The scattering parameter of the potential sech(r) in the d wave, bounded by its Born series

In the continuum in three dimensions, H = −∇² + g v(r) (ħ = 1, mass ½), with v(r) = sech(r). At zero energy and ℓ = 2 the radial function R approaches r² − a/r³. How tightly do N Born terms confine a at g = −7.7 and g = 100, and what changes with ℓ = 3?

Bounds are rounded outwards (lower ones down, upper ones up), as is the limit on the eigenvalues x, but coefficients in formulas go to the nearest. Percentages, except shares of μ, come from the printed numbers.

In the Born series a = m₀g − m₁g² + m₂g³ − …, each order inserts v and the zero-energy Green function min(r, s)²/(5 max(r, s)³) once more. Piecewise Taylor polynomials enclose these nested integrals in 0.7 s:

m₀ = ∫ r⁶ v dr/5 ≈ 287.8717
m₁ ≈ 8.053737, m₂ ≈ 0.5832007, m₃ ≈ 0.05602938, m₄ ≈ 0.006013159, m₅ ≈ 0.0006778359, m₆ ≈ 0.00007821215

These are moments of a positive measure μ on the eigenvalues x of the Birman–Schwinger kernel K = √v (−∇²)⁻¹ √v, and a = ∫ g dμ/(1 + gx). Here Tr K ≈ 0.36639 and Tr K³ ≈ 0.0019720, which exceeds each x³, so 0 < x < 1/7.9. For g > −7.9, Jensen's inequality for dμ shows that 287.872g/(1 + 0.0279768g) is below a for repulsion and above it for attraction. For x dμ it gives a ≤ 287.872g − 8.05374g²/(1 + 0.0724137g). For (1 − 7.9x)dμ, whose mean is (m₁ − 7.9m₂)/(m₀ − 7.9m₁) ≈ 0.0153690, it gives a ≥ 255.237g/(1 + 0.0153690g) + 32.6350g/(1 + 10g/79). With m₀m₂ − m₁² ≈ 103.02, m₀m₃ − m₁m₂ ≈ 11.432 and m₁m₃ − m₂² ≈ 0.11112, the two-point Gauss rule sharpens the first formula to (287.872g + 23.8906g²)/(1 + 0.110967g + 0.00107861g²). Decimals are shown rounded, while these formulas, the Born sums and the bounds use unrounded ones. The tables use such rules for N moments, fixing nodes at the ends of the range as needed (Radau, Lobatto), and gaps are relative to a as found by direct integration.

At g = −7.7 the sector has no bound state, since 7.7 < 7.9:
N | Born sum | lower | upper | gap
1 | −2217 | −87557 | −2216 | 1770%
2 | −2694 | −21079 | −2825 | 378%
3 | −2960 | −12156 | −3295 | 184%
4 | −3157 | −9610 | −3819 | 120%
5 | −3320 | −8436 | −4343 | 85%
6 | −3461 | −7538 | −4681 | 59%
7 | −3587 | −6451 | −4794 | 34%
Direct integration (uncertified) gives −4823, so the four-term sum misses by 35% and the Gauss rule by 21%.

At g = 100 the series diverges, its radius being below m₀/m₁ ≈ 35.74:
N | Born sum | lower | upper | gap
1 | 28790 | 2107 | 28788 | 189%
2 | −51750 | 7580 | 22891 | 109%
3 | 531500 | 10299 | 19015 | 62%
4 | −5071000 | 11698 | 16602 | 35%
5 | 5.506×10⁷ | 12730 | 15546 | 20%
6 | −6.228×10⁸ | 13443 | 15046 | 11%
7 | 7.198×10⁹ | 13614 | 14438 | 5.8%
Direct integration (uncertified) gives 14104, so the upper bound has 51% of the slack at N = 4.

With ℓ = 3, R approaches r³ − a/r⁴:
m₀ = ∫ r⁸ v dr/7 ≈ 11519.42
m₁ ≈ 70.61317, m₂ ≈ 1.886916, m₃ ≈ 0.08122840
Now Tr K ≈ 0.26170 and Tr K² ≈ 0.0077157, so 0 < x < 1/11.3. For g > −11.3, 11309.0g/(1 + 0.00459740g) + 210.419g/(1 + 10g/113) ≤ a ≤ 11519.4g − 70.6132g²/(1 + 0.0267219g). At g = −7.7 that is −95361 ≤ a ≤ −93970, around the integrated −94251, a gap of 1.5% instead of 184%. The Gauss rule (11519.4g + 481.263g²)/(1 + 0.0479084g + 0.000129872g²) gives a ≤ −94184. Numerically, the largest x is 1/15.11 instead of 1/8.464, and its share of μ 1.4% instead of 9.7%.